Choosing N-representability conditions beyond P, Q and G: 7 electrons in 6 orbitals of NC···Cl···SCH₃ with Cl 1.88 Å from C2 and 3.27 Å from S

The reacting complex NC···Cl···SCH₃, with Cl 1.88 Å from C2 and 3.27 Å from S, in a straight line. Its heavy atoms lie in the xy plane. Bond lengths in Å: C2–N 1.14. We keep 7 electrons in 6 atom-centred combinations of ROHF/6-31G* orbitals of the doublet, and freeze the other 48. They are 1 = sp(Cl→C2), 2 = sp(C2→Cl), 3 = pz(C2), 4 = pz(N), 5 = p(Cl), 6 = p(S).

H = Σ h_pq E_pq + ½ Σ (pq|rs)(E_pq E_rs − δ_qr E_ps), where E_pq = a_p†a_q + b_p†b_q, and a and b annihilate up and down electrons. Our bounds are for this finite model, defined by these rounded integrals, with h_pq = h_qp, (pq|rs) = (qp|rs) = (rs|pq) and all others zero. All energies are in millihartree.
h11 = −2659, h22 = −2755, h33 = −2307, h44 = −1848, h55 = −2430, h66 = −1218, h12 = −308, h15 = −1, h16 = −14, h25 = −1, h26 = 16, h34 = −174
(11|11) = 626, (11|22) = 409, (11|33) = 309, (11|44) = 196, (11|55) = 501, (11|66) = 164, (22|22) = 780, (22|33) = 600, (22|44) = 323, (22|55) = 319, (22|66) = 116, (33|33) = 637, (33|44) = 387, (33|55) = 258, (33|66) = 105, (44|44) = 750, (44|55) = 175, (44|66) = 85, (55|55) = 529, (55|66) = 163, (66|66) = 470
(12|12) = 13, (13|13) = 2, (14|14) = 1, (15|15) = 40, (16|16) = 1, (23|23) = 73, (24|24) = 3, (25|25) = 3, (34|34) = 7, (35|35) = 1
(11|12) = 15, (11|16) = −7, (11|26) = −2, (11|34) = −9, (22|12) = 19, (22|16) = −5, (22|26) = 1, (22|34) = −17, (33|12) = 3, (33|16) = −3, (33|34) = −3, (44|12) = −1, (44|16) = −1, (44|26) = −1, (44|34) = −8, (55|12) = −2, (55|16) = −4, (55|26) = −1, (55|34) = −7, (66|12) = −7, (66|16) = −1, (66|26) = 4, (66|34) = −1
(12|16) = −1, (13|23) = 1, (14|23) = 1, (15|25) = 1, (15|56) = 1, (23|24) = −11

How cheaply can we bound the energy E of the lowest doublet to within 0.3? The variational 2-RDM (two-electron reduced density matrix) lower bound, or bootstrap, is a semidefinite program. Its unknowns are the one- and two-body moments (expectation values), and it minimizes ⟨H⟩ under conditions that the true state meets. The moments that it finds, the minimizer, need not be those of any state. They can be taken real, and averaged over spin rotations and the changes of orbitals' signs that leave H unchanged. For an open shell, averaging over rotations makes the program smaller but the bound weaker. We start with the sum rules ⟨N⟩ = 7, ⟨E_pq N⟩ = 7⟨E_pq⟩ and ⟨S²⟩ = ¾, and with ⟨O†O⟩ ≥ 0 for every O that removes two electrons (the P condition), adds two (Q) or moves one (G). At each step we try further conditions, going on to larger ones, up to a limit, if none gains much. We shortlist them by their results, and from that list keep the cheapest that meets the target, or else the cheapest that gains at least two thirds as much as the best.

For orbital 1, say, α1 = a1†a1, β1 = b1†b1, α1′ = 1 − α1, n1 = E11, q1 = n1 − 1, S1 is its spin, and s1 projects on single occupation. A configuration lists the number of electrons in each orbital. The upper bound comes from a trial state, here the lowest doublet eigenvector, at −10441.794. Its main configurations, with their weights rounded down, are 111121 40.8%, 021121 13.0%, 201121 12.0%, 110221 11.4%, 112021 8.9%, 020221 4.5%. Numbers are computed in floating point unless they are called proved. Proved bounds are rounded outwards. Unproved energies and gains can be off by 1 in their last digit, as we round them so that they add up. Working uses the printed numbers, an expectation value given without working uses the unrounded moments, and a 0 may be a small number rounded.

Step 1. P, Q and G give −10444.394, which leaves a gap of 2.600. We show a few of the moments, rounded, in units of 10⁻⁴. We mostly pick ones that differ a lot from the trial state's, or that a test below depends on.
moment | meaning | trial state | minimizer
S1·S4 | spin correlation of sp(Cl→C2) and pz(N) | 237 | 291
S1·S6 | spin correlation of sp(Cl→C2) and p(S) | −33 | −133
S2·S3 | spin correlation of sp(C2→Cl) and pz(C2) | 239 | 300
S3·S4 | spin correlation of pz(C2) and pz(N) | −4958 | −5006
S4·S6 | spin correlation of pz(N) and p(S) | −6 | 72
E61 | an electron from sp(Cl→C2) to p(S) | 684 | 739
E32E42 | electrons from sp(C2→Cl) to pz(C2) and from sp(C2→Cl) to pz(N) | 27 | 289
Against the trial state, the minimizer changes the terms of H that move no electrons by −4.54. Among the others, it saves most on moving two electrons from sp(C2→Cl) to pz(C2) and pz(N) (−0.58), then an electron from sp(Cl→C2) to p(S) (−0.40), then a pair from p(Cl) to sp(Cl→C2) (−0.18).

Erdahl's T1 condition is ⟨O†O + OO†⟩ ≥ 0 for any sum O of products of three annihilators. The three-body terms cancel. T2 is like T1, but for products of a creator followed by two annihilators. The negative eigenvalues of the whole T1 matrix, over spin orbitals, add up to −1138 in those units, with most weight on products of the orbitals 126 (16%), 346 (16%), 234 (6%) and 134 (6%). Those of T2 add up to −4821, led by 6†12 (4%), 6†34 (4%), 1†16 (3%) and 2†26 (3%).

To find the numbered tests, we scan thousands of simple inequalities at the minimizer, and pick a few that it breaks, favouring short ones with a large estimated gain. For contrast, we sometimes add one that it meets.

(1) This tests the amplitude for moving two electrons from sp(Cl→C2) and pz(C2) to sp(C2→Cl) and pz(N) with the T2 operators u = E23a4, v = E14a4 and w = E24a3, writing (u,v) for ⟨u†v + vu†⟩.
(u,u) = ⟨½ − ½ q2q3 − ½ q2q4 + ½ q3q4 − 2 S2·S3⟩ = 2743
(v,v) = ⟨½ − ½ s4 − ½ q1q4⟩ = 1798
(w,w) = ⟨½ − ½ q2q3 − ½ q2q4 + ½ q3q4 − 2 S2·S4⟩ = 3942
(u,v) = ⟨½ E41E23⟩ = −2245
(u,w) = ⟨−¼ + ¼ q2q3 + ¼ q2q4 − ¼ q3q4 + S2·S3 + S2·S4 − S3·S4⟩ = 3335
(v,w) = ⟨−½ E21E43 − ½ E41E23⟩ = −2583
For O = 2u + v − w, (O,O) = 4(2743) + 1798 + 3942 + 4(−2245) − 4(3335) − 2(−2583) = −442, which is impossible. The trial state gives 66.

(2) This tests the spins and occupations of sp(C2→Cl), pz(C2) and pz(N) with the T1 operators u = b2a3a4 and v = a2a3b4.
(u,u) = ⟨β2α3α4 + β2′α3′α4′⟩ = ⟨¼ + ¼ q2q3 + ¼ q2q4 + ¼ q3q4 − ⅓ S2·S3 − ⅓ S2·S4 + ⅓ S3·S4⟩ = 2500 + ¼(−303) + ¼(299) + ¼(−3317) − ⅓(300) − ⅓(−299) + ⅓(−5006) = 0.75
(v,v) = ⟨α2α3β4 + α2′α3′β4′⟩ = ⟨¼ + ¼ q2q3 + ¼ q2q4 + ¼ q3q4 + ⅓ S2·S3 − ⅓ S2·S4 − ⅓ S3·S4⟩ = 2500 + ¼(−303) + ¼(299) + ¼(−3317) + ⅓(300) − ⅓(−299) − ⅓(−5006) ≈ 3538
(u,v) = ⟨−a2†b4†b2a4⟩ = ⟨⅔ S2·S4⟩ = ⅔(−299) ≈ −199
For O = 17u + v, (O,O) = 289(0.75) + 3538 + 34(−199) ≈ −3011, which is impossible. The trial state gives 1509. Mixing in 3011/4520 ≈ 67% of the trial state would repair it, so alone it can close at most that much of the gap.

(3) Let T = S3 + S4 + S5, the spin of pz(C2), pz(N) and p(Cl), and X = s4 − s3 − s5. If just 4 is singly occupied, X = 1 and a spin is left over, so T² ≥ ¾. Otherwise X ≤ 0. So T² ≥ ¾X.
⟨T² − ¾X⟩ = ⟨(3/2) s3 + (3/2) s5 + 2 S3·S4 + 2 S3·S5 + 2 S4·S5⟩ = (3/2)(6678) + (3/2)(0) + 2(−5006) + 2(0) + 2(0) = 5, so it holds. The trial state gives 41.

Braces limit O to some orbitals. Three sets in braces give the orbitals for each of O's three factors. Doublet or quartet limits O to that spin. We can ask that a few orbitals have a positive reduced density matrix, with only the electron numbers and spins that the other orbitals can complete. Its higher moments are new unknowns, shared with any other condition on those orbitals.
A condition's cost is its number of Lagrange multipliers: one for an equation or inequality, and r(r + 1)/2 for each spin block with r rows, which makes 2034 for P, Q and G. Its least eigenvalue is that of its matrix at the current minimizer, in the moments' units, with a row for each distinct product of operators. Its gain is the rise in the bound when we add it and solve again. A density matrix has a row for each allowed state. Higher moments are chosen to make the least eigenvalue as large as possible, even where kept conditions share them.
To search for good orbitals for a type of condition, we estimate the gains of many choices, solve with up to three of the most promising, and list the best. Other candidates may just take the orbitals of a numbered test. In all we solve with 12 conditions, and list 8.
condition | cost | least eigenvalue | gain
(1) alone | 1 | – | 0.528
(2) alone | 1 | – | 0.230
(3) alone | 1 | – | 0.000
T1 on {2}{3}{4} | 4 | −18 | 0.248
T2 on {1,2}†{4}{3,4} | 24 | −38 | 0.710
T1 on {3}{3,4}{1,2,4} | 39 | −36 | 1.104
quartet T2 on {2,3,4} | 45 | −14 | 0.434
density matrix of {2,3,4} | 104 | −3.0 | 1.381
We keep T1 on {3}{3,4}{1,2,4}, and the gap falls to 1.496.

Step 2.
moment | meaning | trial state | minimizer
s4 | pz(N) singly occupied | 6638 | 6651
S1·S2 | spin correlation of sp(Cl→C2) and sp(C2→Cl) | −4571 | −4582
S1·S6 | spin correlation of sp(Cl→C2) and p(S) | −33 | −262
S4·S6 | spin correlation of pz(N) and p(S) | −6 | 396
E32² | a pair from sp(C2→Cl) to pz(C2) | −74 | −163

The negative eigenvalues of T1 add up to −1009, led by 346 (29%), 126 (27%), 124 (5%) and 123 (4%). Those of T2 add up to −3551, led by 6†34 (8%), 6†12 (8%), 4†46 (5%) and 1†16 (4%).

(4) An odd number of electrons in sp(Cl→C2), sp(C2→Cl) and p(S) leaves a net spin. With Y = q1 + q2 + q6 and T = S1 + S2 + S6, Y + 2Tz is odd, so its square is at least 1, and averaging over rotations gives 3Y² + 4T² ≥ 3.
⟨Y²⟩ = ⟨3 − s1 − s2 − s6 + 2 q1q2 + 2 q1q6 + 2 q2q6⟩ = 30000 − 6160 − 6170 − 9926 + 2(−3790) + 2(−38) + 2(−31) = 26
⟨T²⟩ = ⟨¾ s1 + ¾ s2 + ¾ s6 + 2 S1·S2 + 2 S1·S6 + 2 S2·S6⟩ = ¾(6160) + ¾(6170) + ¾(9926) + 2(−4582) + 2(−262) + 2(53) = 7110
⟨3Y² + 4T² − 3⟩ = 3(26) + 4(7110) − 30000 = −1482, which is impossible. The trial state gives 237.

(5) This tests the amplitude for moving two electrons from sp(Cl→C2) and sp(C2→Cl) to pz(C2) and pz(N) with the T1 operators u = a3a4b4 and v = b1a2a4.
(u,u) = ⟨α3α4β4 + α3′α4′β4′⟩ = ⟨½ − ½ s4 + ½ q3q4⟩ = 5000 − ½(6651) + ½(−3348) = 0.5
(v,v) = ⟨β1α2α4 + β1′α2′α4′⟩ = ⟨¼ + ¼ q1q2 + ¼ q1q4 + ¼ q2q4 − ⅓ S1·S2 − ⅓ S1·S4 + ⅓ S2·S4⟩ = 2500 + ¼(−3790) + ¼(−302) + ¼(322) − ⅓(−4582) − ⅓(253) + ⅓(−272) ≈ 2910
(u,v) = ⟨a3†b4†b1a2⟩ = ⟨⅙ E31E42 + ⅓ E41E32⟩ = ⅙(272) + ⅓(249) ≈ 128
For O = 20u − v, (O,O) = 400(0.5) + 2910 − 40(128) = −2010, which is impossible. The trial state gives 1399. So alone it can close at most 2010/3409 ≈ 59% of the gap.

We solve with 16 conditions, and list 8.
condition | cost | least eigenvalue | gain
(5) alone | 1 | – | 0.085
density matrix of {5,6} | 15 | −0.01 | 0.000
(4) for every choice of orbitals | 20 | – | 0.044
T1 on {4}{1,3}{2,4} | 24 | −5.5 | 0.118
quartet T2 on {1,2,6} | 45 | −116 | 0.086
T2 on {1,2,6}†{3,4}{3,4} | 84 | −151 | 0.346
density matrix of {1,2,6} | 104 | −7.3 | 0.133
doublet T1 on {2,3}{1,2,4}{1,3,4} | 171 | −19 | 0.512
We keep T2 on {1,2,6}†{3,4}{3,4}, and the gap falls to 1.150.

Step 3.
moment | meaning | trial state | minimizer
S1·S4 | spin correlation of sp(Cl→C2) and pz(N) | 237 | 251
S3·S6 | spin correlation of pz(C2) and p(S) | 6 | −208
S4·S6 | spin correlation of pz(N) and p(S) | −6 | 205
E32² | a pair from sp(C2→Cl) to pz(C2) | −74 | −174
E41E32 | electrons from sp(Cl→C2) to pz(N) and from sp(C2→Cl) to pz(C2) | 102 | 256

The negative eigenvalues of T1 add up to −520, led by 126 (14%), 124 (7%), 134 (6%) and 234 (6%). Those of T2 add up to −2101, led by 2†34 (3%), 6†34 (3%), 1†34 (3%) and 3†12 (3%).

(6) This tests the amplitude for moving two electrons from sp(Cl→C2) and pz(C2) to sp(C2→Cl) and pz(N) with the T1 operators u = a3a4b4, v = a1b1a3, w = a1a2b4 and x = b1a2a4.
(u,u) = ⟨α3α4β4 + α3′α4′β4′⟩ = ⟨½ − ½ s4 + ½ q3q4⟩ = 2
(v,v) = ⟨α1β1α3 + α1′β1′α3′⟩ = ⟨½ − ½ s1 + ½ q1q3⟩ = 2067
(w,w) = ⟨α1α2β4 + α1′α2′β4′⟩ = ⟨¼ + ¼ q1q2 + ¼ q1q4 + ¼ q2q4 + ⅓ S1·S2 − ⅓ S1·S4 − ⅓ S2·S4⟩ = 38
(x,x) = ⟨β1α2α4 + β1′α2′α4′⟩ = ⟨¼ + ¼ q1q2 + ¼ q1q4 + ¼ q2q4 − ⅓ S1·S2 − ⅓ S1·S4 + ⅓ S2·S4⟩ = 2908
(u,v) = ⟨a4†b4†b1a1⟩ = ⟨½ E41²⟩ = −79
(u,w) = ⟨a3†a4†a2a1⟩ = ⟨⅙ E31E42 − ⅙ E41E32⟩ = 5
(u,x) = ⟨a3†b4†b1a2⟩ = ⟨⅙ E31E42 + ⅓ E41E32⟩ = 133
(v,w) = ⟨−a2†b4†b1a3⟩ = ⟨−⅙ E21E43 − ⅓ E41E23⟩ = −109
(v,x) = ⟨−a2†a4†a3a1⟩ = ⟨−⅙ E21E43 + ⅙ E41E23⟩ = −2354
(w,x) = ⟨−a1†b4†b1a4⟩ = ⟨⅔ S1·S4⟩ = 168
For O = 7u − v + w − x, (O,O) = 49(2) + 2067 + 38 + 2908 − 14(−79) + 14(5) − 14(133) − 2(−109) + 2(−2354) − 2(168) = −401, which is impossible. The trial state gives 72.

We solve with 13 conditions, and list 6.
condition | cost | least eigenvalue | gain
(6) with any coefficients | 10 | −10 | 0.143
doublet T1 on {1,4}{1,4}{2,3} | 36 | −10 | 0.144
quartet T2 on {1,2,6} | 45 | −16 | 0.005
density matrix of {2,3,4} | 104 | −0.60 | 0.363
doublet T1 on {2,3}{1,2,4}{1,3,4} | 171 | −14 | 0.393
T2 on {1,2}†{1,2}{3,4} | 172 | −13 | 0.170
The last addition has cut the gain of quartet T2 on {1,2,6} from 0.086 to 0.005. We keep the density matrix of {2,3,4}, and the gap falls to 0.787.

Step 4.
moment | meaning | trial state | minimizer
q4q6 | excess electrons in pz(N) times excess electrons in p(S) | −8 | −22
S3·S6 | spin correlation of pz(C2) and p(S) | 6 | −75
S4·S6 | spin correlation of pz(N) and p(S) | −6 | 89
E61 | an electron from sp(Cl→C2) to p(S) | 684 | 723
E43q6 | an electron from pz(C2) to pz(N), times excess electrons in p(S) | −54 | −100
Against the trial state, the minimizer changes the terms of H that move no electrons by −0.79. Among the others, it saves most on moving an electron from sp(Cl→C2) to p(S) (−0.28), then a pair from sp(C2→Cl) to pz(C2) (−0.27), then a pair from p(Cl) to sp(Cl→C2) (−0.24).

The negative eigenvalues of T1 add up to −370, led by 126 (16%), 123 (10%), 124 (9%) and 116 (6%). Those of T2 add up to −1418, led by 2†26 (4%), 6†12 (4%), 1†16 (4%) and 1†26 (4%).

(7) This tests the amplitude for moving an electron from pz(C2) to pz(N) with the T1 operators u = a3a6b6 and v = a4a6b6.
(u,u) = ⟨α3α6β6 + α3′α6′β6′⟩ = ⟨½ − ½ s6 + ½ q3q6⟩ = 5000 − ½(9926) + ½(18) = 46
(v,v) = ⟨α4α6β6 + α4′α6′β6′⟩ = ⟨½ − ½ s6 + ½ q4q6⟩ = 5000 − ½(9926) + ½(−22) = 26
(u,v) = ⟨−a4†a3 + a4†a3α6 + a4†a3β6⟩ = ⟨½ E43q6⟩ = ½(−100) = −50
For O = u + v, (O,O) = 46 + 26 + 2(−50) = −28, which is impossible. The trial state gives 10.1. So alone it can close at most 28/38.1 ≈ 73% of the gap.

We solve with 11 conditions, and list 7.
condition | cost | least eigenvalue | gain
(7) alone | 1 | – | 0.013
(7) with any coefficients | 3 | −15 | 0.016
T1 on {1,2}{1,2}{3,4} | 39 | −9.9 | 0.054
quartet T2 on {1,2,6} | 45 | −28 | 0.010
doublet T1 on {1}{3,4}{1,2,6} | 55 | −11 | 0.083
density matrix of {1,2,3} | 104 | −0.63 | 0.239
doublet T1 on {2,3}{1,2,4}{1,3,4} | 171 | −12 | 0.080
We keep the density matrix of {1,2,3}, and the gap falls to 0.548.

Step 5.
moment | meaning | trial state | minimizer
S1·S6 | spin correlation of sp(Cl→C2) and p(S) | −33 | −115
S2·S6 | spin correlation of sp(C2→Cl) and p(S) | 32 | 101
E61 | an electron from sp(Cl→C2) to p(S) | 684 | 786
E43q6 | an electron from pz(C2) to pz(N), times excess electrons in p(S) | −54 | −82
E61E34 | electrons from sp(Cl→C2) to p(S) and from pz(N) to pz(C2) | 673 | 864

The negative eigenvalues of T1 add up to −302, led by 126 (17%), 226 (7%), 116 (7%) and 366 (5%). Those of T2 add up to −1317, led by 2†26 (4%), 1†16 (4%), 6†12 (4%) and 1†26 (4%).

(8) This tests the amplitude for moving an electron from pz(C2) to pz(N) with the T1 operators u = a3a6b6, v = a4a6b6, w = a1a4b6 and x = b1a4a6.
(u,u) = ⟨α3α6β6 + α3′α6′β6′⟩ = ⟨½ − ½ s6 + ½ q3q6⟩ = 46
(v,v) = ⟨α4α6β6 + α4′α6′β6′⟩ = ⟨½ − ½ s6 + ½ q4q6⟩ = 27
(w,w) = ⟨α1α4β6 + α1′α4′β6′⟩ = ⟨¼ + ¼ q1q4 + ¼ q1q6 + ¼ q4q6 + ⅓ S1·S4 − ⅓ S1·S6 − ⅓ S4·S6⟩ = 2524
(x,x) = ⟨β1α4α6 + β1′α4′α6′⟩ = ⟨¼ + ¼ q1q4 + ¼ q1q6 + ¼ q4q6 − ⅓ S1·S4 − ⅓ S1·S6 + ⅓ S4·S6⟩ = 2391
(u,v) = ⟨−a4†a3 + a4†a3α6 + a4†a3β6⟩ = ⟨½ E43q6⟩ = −41
(u,w) = ⟨a3†a6†a4a1⟩ = ⟨⅙ E31E64 − ⅙ E61E34⟩ = −214
(u,x) = ⟨a3†b6†b1a4⟩ = ⟨⅙ E31E64 + ⅓ E61E34⟩ = 218
(v,w) = ⟨a6†a1 − a6†a1α4 − a6†a1β6⟩ = ⟨⅓ E61 − ½ E61n6 − ⅙ E61q4 + ⅙ E41E64⟩ = 85
(v,x) = ⟨−b6†b1 + b6†b1α4 + b6†b1α6⟩ = ⟨−⅙ E61 + ½ E61n6 + ⅓ E61q4 + ⅙ E41E64⟩ = −71
(w,x) = ⟨−a1†b6†b1a6⟩ = ⟨⅔ S1·S6⟩ = −77
For O = 17u + 13v + w − x, (O,O) = 289(46) + 169(27) + 2524 + 2391 + 442(−41) + 34(−214) − 34(218) + 26(85) − 26(−71) − 2(−77) = −5828, which is impossible. The trial state gives 1657.

We solve with 15 conditions, and list 7.
condition | cost | least eigenvalue | gain
(8) with any coefficients | 10 | −13 | 0.014
T1 on {6}{1,6}{3,4} | 24 | −14 | 0.015
quartet T2 on {1,2,6} | 45 | −23 | 0.006
doublet T1 on {1}{3,4}{1,2,6} | 55 | −5.4 | 0.029
density matrix of {1,2,6} | 104 | −4.9 | 0.242
doublet T1 on {1,6}{2,6}{3,4,6} | 171 | −15 | 0.041
T1 on {2,6}{1,2,5}{1,5,6} | 181 | −43 | 0.045
We keep the density matrix of {1,2,6}, and the gap falls to 0.306.

Step 6.
moment | meaning | trial state | minimizer
q3q6 | excess electrons in pz(C2) times excess electrons in p(S) | 8 | 18
S1·S6 | spin correlation of sp(Cl→C2) and p(S) | −33 | −130
S2·S6 | spin correlation of sp(C2→Cl) and p(S) | 32 | 116
E61 | an electron from sp(Cl→C2) to p(S) | 684 | 728
E43q6 | an electron from pz(C2) to pz(N), times excess electrons in p(S) | −54 | −103

The negative eigenvalues of T1 add up to −260, led by 366 (9%), 124 (8%), 466 (8%) and 123 (7%). Those of T2 add up to −872, led by 1†34 (5%), 6†34 (4%), 4†13 (3%) and 4†12 (3%).

(9) This tests the amplitude for moving an electron from pz(C2) to pz(N) with the T2 operators u = E36a6, v = E46a6, w = E16a4 and x = E26a3.
(u,u) = ⟨½ − ½ s6 − ½ q3q6⟩ = 27
(v,v) = ⟨½ − ½ s6 − ½ q4q6⟩ = 46
(w,w) = ⟨½ − ½ q1q4 − ½ q1q6 + ½ q4q6 − 2 S1·S6⟩ = 5401
(x,x) = ⟨½ − ½ q2q3 − ½ q2q6 + ½ q3q6 − 2 S2·S6⟩ = 4935
(u,v) = ⟨−½ E43q6⟩ = 51
(u,w) = ⟨−½ E13E64 − ½ E63E14⟩ = 44
(u,x) = ⟨−E23E63⟩ = −33
(v,w) = ⟨−E14E64⟩ = −25
(v,x) = ⟨−½ E23E64 − ½ E63E24⟩ = 5
(w,x) = ⟨−½ E21E43⟩ = −4787
For O = 20u − 17v − w − x, (O,O) = 400(27) + 289(46) + 5401 + 4935 − 680(51) − 40(44) − 40(−33) + 34(−25) + 34(5) + 2(−4787) = −10944, which is impossible. The trial state gives 4137. So alone it can close at most 10944/15081 ≈ 73% of the gap.

We solve with 11 conditions, and list 6.
condition | cost | least eigenvalue | gain
(9) alone | 1 | – | 0.027
T1 on {6}{6}{3,4} | 3 | −17 | 0.038
T2 on {3,4}†{6}{6} | 3 | −16 | 0.032
(9) with any coefficients | 10 | −16 | 0.034
density matrix of {5,6} | 15 | −0.99 | 0.001
doublet T1 on {3,4}{3,6}{3,6} | 21 | −17 | 0.040
We keep (9) alone, and the gap falls to 0.279.

T2′ extends T2 by letting each of its two squares add its own single annihilators, on any of the same orbitals, to O.
These six additions cost 436, and meet the target. Leaving out each addition in turn would lose 0.013, 0.006, 0.227, 0.381, 0.268 and 0.027. So T2 on {1,2,6}†{3,4}{3,4}, the costliest that the target can spare, could now be dropped, which would save 84 and leave a gap of 0.285. For comparison, P, Q and G would leave 0.340 with all of T1 at a cost of 2695, or 0.031 with all of T2′ at a cost of 30201.

For the member of the multiplet with Sz = S, which S₊ annihilates, instead of the average over rotations, P, Q and G alone would cost 5772 and leave an energy gap of 2.292.

For the conditions that we kept, the Lagrange multipliers write H as a constant plus terms with nonnegative expectation values (a sum-of-squares certificate, too long to print). Rounding them and the trial state, checking in exact arithmetic and rounding the result outwards proves −10442.073 ≤ E ≤ −10441.793.
Evaluating the certificate in the trial state shows where the remaining gap is, rounded so as to add up: 0.035 in P, 0.011 in Q, 0.138 in G, 0.006 in T1 on {3}{3,4}{1,2,4}, 0.006 in T2 on {1,2,6}†{3,4}{3,4}, 0.008 in the density matrix of {2,3,4}, 0.034 in the density matrix of {1,2,3}, 0.022 in the density matrix of {1,2,6} and 0.019 in (9).